A particle on a graph of six sites and eight bonds with three leads

A particle hops with amplitude −1 along the bonds 1–2, 1–3, 2–3, 2–4, 3–5, 4–5, 4–6, 5–6, and along semi-infinite chains: one at site 1, one at site 3 and one at site 5. The graph's sites have energies ε, and the chains' sites 0. Is the bottom of the spectrum, E₀, a bound state below the band edge −2?
  (a) ε = (0, 0, 0, 0, 0, 0)
  (b) ε = (−1, 0, 0, −1, 0, 0)
  (c) ε = (0, 2, 0, 2, 2, 2)
  (d) ε = (0, 0, 2, 0, 0, 0)

Bounds are rounded outwards (lower ones down, upper ones up). Percentages come from the rounded numbers as printed.

(a) No hopping is positive, so for any positive ψ, H minus the ratios Hψ/ψ is a sum of squares. The least ratio is therefore a lower bound, even if ψ is not normalizable. Let ψ change by a factor x with each step out along a chain, where the ratio is then −x − 1/x. With x = 2/5 and ψ = (17, 20, 23, 19, 22, 14), Hψ on the graph is
  −20 − 23 − 34/5 = −249/5, −17 − 23 − 19 = −59, −17 − 20 − 22 − 46/5 = −341/5, −20 − 22 − 14 = −56, −23 − 19 − 14 − 44/5 = −324/5, −19 − 22 = −41
The least ratio is −341/115 there and −29/10 outside, so E₀ ≥ −341/115 ≥ −2.9653.

For an upper bound, take x = 2/5 and ψ = (6, 7, 8, 7, 8, 5). A chain at site i has the amplitudes ψᵢx, ψᵢx², …, which add ψᵢ²x²/(1 − x²) to the squared norm and −2ψᵢ²x/(1 − x²) to the energy. Over the chains Σψᵢ² = 164, so ⟨H⟩ = [−2(42 + 48 + 56 + 49 + 64 + 56 + 35 + 40) − 164·(20/21)]/[287 + 164·(4/21)] ≤ −2.9417. As that is below −2, the particle binds.

Hence −2.9653 ≤ E₀ ≤ −2.9417, a gap of 2.5% of the trial state's binding energy (2.9417 − 2 = 0.9417). Numerically (uncertified) E₀ ≈ −2.9431, so the lower bound has 94% of the slack.

(b) With x = 3/8 and ψ = (28, 26, 28, 30, 26, 17), Hψ is
  −28 − 26 − 28 − 21/2 = −185/2, −28 − 28 − 30 = −86, −28 − 26 − 26 − 21/2 = −181/2, −30 − 26 − 26 − 17 = −99, −28 − 30 − 17 − 39/4 = −339/4, −30 − 26 = −56
The least ratio is −43/13 there and −73/24 outside, so E₀ ≥ −43/13 ≥ −3.3077.

For an upper bound, take x = 1/3 and ψ = (6, 6, 6, 7, 6, 4). Over the chains Σψᵢ² = 108, so ⟨H⟩ = [−2(36 + 36 + 36 + 42 + 36 + 42 + 28 + 24) − 36 − 49 − 108·(3/4)]/[209 + 108·(1/8)] = −1452/445 ≤ −3.2629. As that is below −2, the particle binds.

Hence −3.3077 ≤ E₀ ≤ −3.2629, a gap of 3.5% of the trial state's binding energy (3.2629 − 2 = 1.2629). Numerically E₀ ≈ −3.2646, so the lower bound has 96% of the slack.

(c) With x = 4/7 and ψ = (24, 14, 28, 7, 11, 5), Hψ is
  −14 − 28 − 96/7 = −390/7, 28 − 24 − 28 − 7 = −31, −24 − 14 − 11 − 16 = −65, 14 − 14 − 11 − 5 = −16, 22 − 28 − 7 − 5 − 44/7 = −170/7, 10 − 7 − 11 = −8
The least ratio is −65/28 there and −65/28 outside, so E₀ ≥ −65/28 ≥ −2.3215.

For an upper bound, take x = 3/5 and ψ = (7, 4, 8, 2, 3, 1). Over the chains Σψᵢ² = 122, so ⟨H⟩ = [−2(28 + 56 + 32 + 8 + 24 + 6 + 2 + 3) + 32 + 8 + 18 + 2 − 122·(15/8)]/[143 + 122·(9/16)] = −3894/1693 ≤ −2.3000. As that is below −2, the particle binds.

Hence −2.3215 ≤ E₀ ≤ −2.3000, a gap of 7.2% of the trial state's binding energy (2.3 − 2 = 0.3). Numerically E₀ ≈ −2.3016, so the lower bound has 93% of the slack.

(d) With x = 4/9 and ψ = (17, 22, 16, 26, 28, 20), Hψ is
  −22 − 16 − 68/9 = −410/9, −17 − 16 − 26 = −59, 32 − 17 − 22 − 28 − 64/9 = −379/9, −22 − 28 − 20 = −70, −16 − 26 − 20 − 112/9 = −670/9, −26 − 28 = −54
The least ratio is −27/10 there and −97/36 outside, so E₀ ≥ −27/10 = −2.7.

For an upper bound, take x = 4/9 and ψ = (3, 4, 3, 5, 5, 4). Over the chains Σψᵢ² = 43, so ⟨H⟩ = [−2(12 + 9 + 12 + 20 + 15 + 25 + 20 + 20) + 18 − 43·(72/65)]/[100 + 43·(16/65)] = −4804/1797 ≤ −2.6733. As that is below −2, the particle binds.

Hence −2.7 ≤ E₀ ≤ −2.6733, a gap of 4.0% of the trial state's binding energy (2.6733 − 2 = 0.6733). Numerically E₀ ≈ −2.6779, so the lower bound has 83% of the slack.